Moment hierarchy for the transverse-field Ising ferromagnet on the simple cubic lattice with third-neighbour bonds, J = (−1, −0.8), h = 6

Spins 1/2 with Pauli matrices X, Y, Z sit on the infinite simple cubic lattice with third-neighbour bonds. Its 3D cell has one site (A), and A(1,0,0) is A shifted by (1,0,0) cells. Each cell's seven bonds form two symmetry classes:
class 1, J₁ = −1: A–A(1,0,0), A–A(0,1,0), A–A(0,0,1) (first neighbours, making a connected net)
class 2, J₂ = −0.8: A–A(1,1,1), A–A(1,1,−1), A–A(1,−1,1), A–A(1,−1,−1) (third neighbours, making separate nets)
H = Σ J ZᵢZⱼ − h Σ Xᵢ counts each bond once, with h = 6. Bound the ground-state energy per site, e.

Bounds and proved ranges are rounded outwards (lower ends down, upper ends up), and a tiny safety margin can shift even round values. Gaps and percentages come from the printed numbers.

Let z₁, z₂ be the means of ⟨ZZ⟩ over each class and x that of ⟨X⟩ over the sites. Then e = −3z₁ − 3.2 z₂ − 6x. A site's X term anticommutes with its half of its bonds, of norm 6.2. Their squares add, so e ≥ −√(6² + 6.2²) ≥ −8.6279.

Any state bounds e from above. These repeat a unit along the given cell vectors, perhaps with commuting or disjoint gates on top, so that interval arithmetic can evaluate them on the infinite lattice.
optimized unit | repeated by | e ≤
one unentangled spin | (1,0,0) (0,1,0) (0,0,1) | −7.6516
one spin with 7 commuting gates exp(−iθSᶻSᶻ), one a bond, in local axes | (1,0,0) (0,1,0) (0,0,1) | −7.6582
one 16-site cluster | (2,−2,0) (1,1,2) (1,1,−2) | −7.6543
one 16-site cluster joined by four 4-site gates | (2,−2,0) (1,1,2) (1,1,−2) | −7.6555

The matrix ⟨P†Q⟩ over any list of operators is positive semidefinite in every state. A ground state averaged over symmetries keeps its energy, so entries can be equated under translations and 48 point operations, and many vanish or coincide by spin symmetries and time reversal. Optimizing over the remaining entries, or moments, is a semidefinite program, whose dual certificate is verified in interval arithmetic. The list is centred on A, with 1 included, and reach is the sum of an operator's sites' distances from the centre, in bonds. For example, with A, A(1,0,0), A(1,1,1), A(−1,0,0) as sites 0 to 3, the matrix's real part includes
P \ Q | Z₀ | Z₁ | Z₂ | Z₃ | iY₀
Z₀ | 1 | z₁ | z₂ | z₁ | x
Z₁ | z₁ | 1 | ⟨Z₁Z₂⟩ | ⟨Z₁Z₃⟩ | 0
Z₂ | z₂ | ⟨Z₁Z₂⟩ | 1 | ⟨Z₂Z₃⟩ | 0
Z₃ | z₁ | ⟨Z₁Z₃⟩ | ⟨Z₂Z₃⟩ | 1 | 0
iY₀ | x | 0 | 0 | 0 | 1

rung | operators added (how many) | moments | e ≥ | relative gap to −7.6582 | uncertified z₁, z₂, x | seconds
1 | X, Y, Z to reach 1 (45); H's own bond strings to reach 1 (14) | 31 | −7.7535 | 1.2% | 0.75, 0.75, 0.52 | <0.1
2 | X, Y, Z to reach 2 (231) | 118 | −7.6919 | 0.44% | 0.76, 0.76, 0.50 | 0.4
3 | other Pauli strings on bonds to reach 1 (112) | 292 | −7.6701 | 0.16% | 0.76, 0.76, 0.49 | 1
4 | H's own bond strings to reach 3 (196) | 618 | −7.6699 | 0.15% | 0.76, 0.76, 0.49 | 3

Starting from rung 3's −7.6701, each group of operators is either dropped or extended by one shell:
operators | e ≥ if dropped | next reach (how many) | moments | e ≥ if extended
X, Y, Z | −7.7060 | not run | – | –
H's own bond strings | −7.6701 | 3 (196) | 618 | −7.6699
other Pauli strings on bonds | −7.6919 | not run | – | –
Dropping X, Y, Z costs most, 0.0359 or 302% of that rung's gap.

Rung 4 raises the −8.6279 found by hand to −7.6699, with a separate certificate that isn't printed. So −7.6699 ≤ e ≤ −7.6582, which is 0.0066 to 0.0183 below the unentangled state's −7.6516. Quantum Monte Carlo on 1000 sites at temperature 1/10 gives an uncertified −7.6606 ± 0.0026. Minimizing and maximizing a mean under rung 3 and e ≤ −7.6582 bounds it too.
symmetry-averaged mean | rung 4, uncertified | best trial state | proved range
z₁ | 0.760 | 0.763 | 0.714 to 0.802
z₂ | 0.759 | 0.762 | 0.713 to 0.801
x | 0.493 | 0.488 | 0.448 to 0.539
ZZ on A–A(1,1,0) (2 steps) | 0.758 | not run | 0.711 to 0.800
ZZ on A–A(2,0,0) (2 steps) | 0.758 | not run | 0.710 to 0.801
ZZ on A–A(2,1,0) (3 steps) | 0.757 | not run | 0.709 to 0.800
ZZ on A–A(3,0,0) (3 steps) | 0.758 | not run | not run

At other values of h, rung 3 and a state with commuting gates, its repeating unit and angles chosen afresh for each row, give these bounds, beside the rung's uncertified means:
h | e ≥ | e ≤ | relative gap | z₁ | z₂ | x | ZZ on A–A(1,1,0)
0 | −6.2001 | −6.1999 | 0.0032% | 1.00 | 1.00 | 0.00 | 1.00
2 | −6.3621 | −6.3613 | 0.013% | 0.97 | 0.97 | 0.16 | 0.97
4 | −6.8505 | −6.8464 | 0.060% | 0.89 | 0.89 | 0.33 | 0.89
8 | −8.8263 | −8.8016 | 0.28% | 0.57 | 0.57 | 0.66 | 0.56
10 | −10.3234 | −10.2840 | 0.38% | 0.32 | 0.32 | 0.83 | 0.30
14 | −14.1119 | −14.0983 | 0.096% | 0.05 | 0.04 | 0.99 | 0.02